Rydberg blockade on a 17-site patch of the triangular lattice, at detuning Δ = 6

17 atoms sit on a triangular grid of spacing 1 (dots are empty):
   .   1   .
 2   3   4   5
   6   7   8
 9  10  11  12
  13  14  15
16   .   .  17
A radius of 1.3 blockades 32 pairs. No such pair may be doubly excited. In units of half the Rabi frequency, H = −Σ σˣᵢ − Δk on the allowed configurations, where k counts excited atoms and Δ = 6. Bound the lowest energy E₀.

Bounds, including those on Hψ/ψ, ⟨k⟩ and the cliques' levels, are rounded outwards (lower ones down, upper ones up). Widths come from the printed bounds.

Keeping the blockade only inside the cliques {1}, {2}, {3,6,7}, {4,5,8}, {9}, {10,13,14}, {11,12,15}, {16}, {17} enlarges the space, which can only lower the energy. Each clique is then a superatom whose drive grows as √size, with lowest level −(6 + √(36 + 4×3))/2 > −6.465 and −(6 + √(36 + 4×1))/2 > −6.163, so E₀ ≥ −4×6.465 − 5×6.163 = −56.675.

Off-diagonal elements are ≤ 0, so E₀ ≥ min Hψ/ψ for any ψ > 0 (Barta). The N(k) configurations with k excitations leave at most F(k) atoms free to be excited. Take ψ = 3.3ᵏ. Then Hψ/ψ (last column) is lowest for an excited set that leaves the most free:
k | N | such a set | its free atoms | F | −k/3.3 − 6k − 3.3F ≥
0 | 1 | {} | {1…17} | 17 | −56.1
1 | 17 | {16} | {1…12,14,15,17} | 15 | −55.81
2 | 104 | {16,17} | {1…12,14} | 13 | −55.51
3 | 296 | {1,2,5} | {7,9…17} | 10 | −51.91
4 | 427 | {1,2,5,16} | {7,9,10,11,12,14,15,17} | 8 | −51.62
5 | 329 | {1,2,5,9,16} | {7,11,12,14,15,17} | 6 | −51.32
6 | 148 | {1,2,5,7,9,16} | {12,14,15,17} | 4 | −51.02
7 | 44 | {1,2,5,7,9,12,14} | {16,17} | 2 | −50.73
8 | 9 | {1,2,5,7,9,12,14,16} | {17} | 1 | −53.73
9 | 1 | {1,2,5,7,9,12,14,16,17} | {} | 0 | −56.73
So this ψ gives E₀ ≥ −56.73. From above, ψ = 6.7ᵏ weights the rows by N×44.89ᵏ, mostly k = 7 (1.8%), k = 8 (16.4%) and k = 9 (81.7%). The unrounded weights give ⟨k⟩ ≥ 8.796, so E₀ ≤ −(6 + 2/6.7)⟨k⟩ ≤ −55.40.

Now let ψ be any function of k. Barta gives E₀ ≥ −55.47 if every ratio r(k) = ψ(k+1)/ψ(k) has F(k)r(k) ≤ 55.47 − 6k − k/r(k−1). Rounding each down:
  r(0) = 55.47/17 → 3.262
  r(1) = (55.47 − 6 − 1/3.262)/15 → 3.277
  r(2) = (55.47 − 12 − 2/3.277)/13 → 3.296
  r(3) = (55.47 − 18 − 3/3.296)/10 → 3.655
  r(4) = (55.47 − 24 − 4/3.655)/8 → 3.796
  r(5) = (55.47 − 30 − 5/3.796)/6 → 4.025
  r(6) = (55.47 − 36 − 6/4.025)/4 → 4.494
  r(7) = (55.47 − 42 − 7/4.494)/2 → 5.956
  r(8) = (55.47 − 48 − 8/5.956)/1 → 6.126
and finally 55.47 − 54 − 9/6.126 ≈ 0.00085 ≥ 0. This is a tridiagonal eigenproblem with squared off-diagonals (k+1)F(k) = 17, 30, 39, 40, 40, 36, 28, 16, 9. Rayleigh's upper bound replaces F(k) by its mean (k+1)N(k+1)/N(k), giving 17, 2²×104/17 ≈ 24.5, 3²×296/104 ≈ 25.6, 4²×427/296 ≈ 23.1, 5²×329/427 ≈ 19.3, 6²×148/329 ≈ 16.2, 7²×44/148 ≈ 14.6, 8²×9/44 ≈ 13.1, 9²×1/9 ≈ 9.00.

Or each excited atom brings its own factor:
atoms | neighbours | factor | true occupation ≈
16, 17 | 16: {13} | 6.03 | 0.97
1 | 1: {3,4} | 6.02 | 0.97
2, 5 | 2: {3,6} | 6.02 | 0.97
9, 12 | 9: {6,10,13} | 6.02 | 0.97
13, 15 | 13: {9,10,14,16} | 0.16 | <0.0001
14 | 14: {10,11,13,15} | 6.02 | 0.97
3, 4 | 3: {1,2,4,6,7} | 0.16 | <0.0001
6, 8 | 6: {2,3,7,9,10} | 0.16 | <0.0001
7 | 7: {3,4,6,8,10,11} | 6.02 | 0.97
10, 11 | 10: {6,7,9,11,13,14} | 0.16 | <0.0001
Of the 1376 configurations, none is worse than the first of these three:
  {1,2,5,7,9,12,14,16,17} excited, none free: −54 − 7/6.02 − 2/6.03 ≥ −55.495
  none excited, all free: −7×6.02 − 8×0.16 − 2×6.03 ≥ −55.480
  {16} excited, {1…12,14,15,17} free: −6 − 1/6.03 − 7×6.02 − 7×0.16 − 6.03 ≥ −55.456
So E₀ ≥ −55.495, against −56.73 with one factor.

Barta's and Rayleigh's bounds, each optimized separately, with parameters counted after symmetry and widths relative to the 1.460509 that driving provably gains below −54:
  ψ(k), from the two tridiagonal eigenvalues (9 parameters): [−55.4692, −55.4116], 3.9%
  a factor per excited atom (10 parameters, 0.1 s): [−55.4937, −55.4605], 2.3%
  × a function of k (18 parameters): [−55.46072, −55.46050], 0.015%
  × a factor per free atom (25 parameters, 0.5 s): [−55.460536, −55.460509], 0.0018%
  × pair factors at distance 2 in the blockade graph (48 parameters, 1 s): [−55.460516, −55.460509], <0.001%
  eigenvector (all 1376 configurations): [−55.460510, −55.460509]

Eigenvectors also give E₀ ≥ −53.2706 at Δ = 5.75 and −57.655 at 6.25. By concavity in Δ, the ground state's ⟨k⟩ lies between 4(55.460509 − 53.2706) = 8.759636 and 4(57.655 − 55.460509) = 8.777964. So a measurement finds the one maximum independent set with probability ≥ ⟨k⟩ − 8 ≥ 0.759636 (numerically 0.79).